Delsarte–Yudin bounds for 38 particles on a circle with the Hertzian repulsion max(0, 1 − r/1.7)^(5/2)

N = 38 classical particles lie on the unit circle in ℝ², and r is the chord between two. The energy E sums max(0, 1 − r/1.7)^(5/2) over all 703 pairs, and E₀ is its minimum. Particles may coincide.

Bounds are rounded outwards (lower ones down, upper ones up). Gaps and the slack on the trial come from the printed bounds.

Write max(0, 1 − r/1.7)^(5/2) as f(t), with t = x·y = 1 − r²/2. For a pair at the angle θ put P_k(t) = cos kθ. By the addition theorem, each structure factor S_k = 1 + (1/19) Σ_pairs P_k(t) is a sum of squares. For h = Σ c_k P_k,
E = 722 c₀ − 19 h(1) + Σ_pairs (f − h) + 19 Σ_(k≥1) c_k S_k,
so E₀ ≥ 722 c₀ − 19 h(1) if h ≤ f and c₁, c₂, … ≥ 0. Numerically f = 0.160 + 0.280 P₁ + 0.189 P₂ + 0.106 P₃ + 0.0582 P₄ + 0.0371 P₅ + 0.0262 P₆ + 0.0191 P₇ + 0.0146 P₈ + … No coefficient with 1 ≤ k ≤ 20 is below −10⁻⁵.

Linear programs find h, and interval arithmetic proves h ≤ f. The dual optimum (uncertified) gives a particle w partners at each contact point t, and its first negative S_k shows the least degree worth trying next.
degree | t (w) with w ≥ 0.01 | f(t) | lower bound | next S_k ≤ −0.002 (k ≤ 38) | seconds
1 | −0.027 (37) | 0.01 | 6.8 | S₂ = −36 | 0.2
2 | −1 (12.5), 0.472 (24.5) | 0, 0.098 | 45.7 | S₃ = −36 | 0.08
3 | −0.711 (18.8), 0.683 (18.2) | 0, 0.206 | 71.0 | S₄ = −36 | 0.2
4 | −1 (7.6), −0.317 (15.1), 0.788 (14.4) | 0, 0.0004, 0.299 | 81.8 | S₅ = −36 | 0.1
5 | −0.867 (12.6), −0.01 (12.5), 0.847 (11.9) | 0, 0.011, 0.374 | 86.9 | S₆ = −36 | 0.1
7 | −0.925 (9.5), −0.388 (9.4), 0.371 (9.4), 0.909 (8.7) | 0, 6×10⁻⁵, 0.068, 0.486 | 92.42 | S₈ = −36 | 0.2
9 | −0.951 (7.6), −0.591 (7.6), −0.007 (7.5), 0.577 (7.5), 0.938 (6.8) | 0, 0, 0.011, 0.143, 0.56 | 94.62 | S₁₀ = −35 | 0.3
12 | −1 (2.9), …, −0.126 (5.8), 0.346 (5.8), 0.738 (5.7), 0.96 (5.1) | 0, …, 0.005, 0.061, 0.25, 0.634 | 96.07 | S₁₃ = −35 | 0.4
38 | −0.998 (1.6), …, 0.789 (2), 0.88 (2), 0.946 (2), 0.986 (2) | 0, …, 0.3, 0.427, 0.584, 0.772 | 97.232291 | – | 0.5

The best of 300 descents has, numerically, the same distances around every particle, with t from −1 to 0.986. Its S_k start 0, 0, 0, 0, 0, 0, 0, 0. Its verified energy gives 97.232291 ≤ E₀ ≤ 97.232298. Random positions average 112.42, so the correlation energy (the amount that the upper bound saves) is 15.19. Relative to the correlation energy, the gap is 595% at degree 1, 339% at 2, 173% at 3, 102% at 4, 68% at 5, 32% at 7, 17% at 9, 7.7% at 12 and under 0.0001% at 38.

A short certificate is exactly
h = 0.15198 + 0.2656 P₁ + 0.1765 P₂ + 0.0943 P₃ + 0.0472 P₄ + 0.0267 P₅ + 0.0163 P₆ + 0.0095 P₇ + 0.0052 P₈ + 0.0024 P₉,
with h ≤ f proved on 37 subintervals. It has h(1) = 0.79568 against f(1) = 1, so E₀ ≥ 94.61. Its slack on the trial is 2.62. From unrounded values, the S_k supply under 0.1% of that. The table shares out the rest, assigning the trial's pairs to the nearest local minimum of f − h.
t | P₁, P₂, P₃, P₄, P₅, P₆, P₇, P₈, P₉ | f | h | pairs | share of slack
−0.949 | −0.949, 0.801, −0.572, 0.284, 0.033, −0.346, 0.624, −0.839, 0.968 | 0 | −0.00005 | 171 | 4.9%
−0.588 | −0.588, −0.309, 0.951, −0.81, 0.001, 0.808, −0.952, 0.311, 0.586 | 0 | −0.00001 | 114 | 2.3%
−0.004 | −0.004, −1, 0.012, 1, −0.02, −1, 0.028, 0.999, −0.036 | 0.01130 | 0.01130 | 152 | 6.2%
0.577 | 0.577, −0.334, −0.963, −0.777, 0.066, 0.853, 0.918, 0.207, −0.68 | 0.14270 | 0.14266 | 114 | 6.6%
0.938 | 0.938, 0.76, 0.487, 0.154, −0.198, −0.525, −0.788, −0.952, −0.999 | 0.55975 | 0.55974 | 152 | 80.0%

The same h gives E₀ ≥ 0.07599N² − 0.39784N for every N.
N | lower | upper
36 | 84.16 | 86.40
37 | 89.31 | 91.74
38 | 94.61 | 97.232298
39 | 100.06 | 102.89
40 | 105.67 | 108.71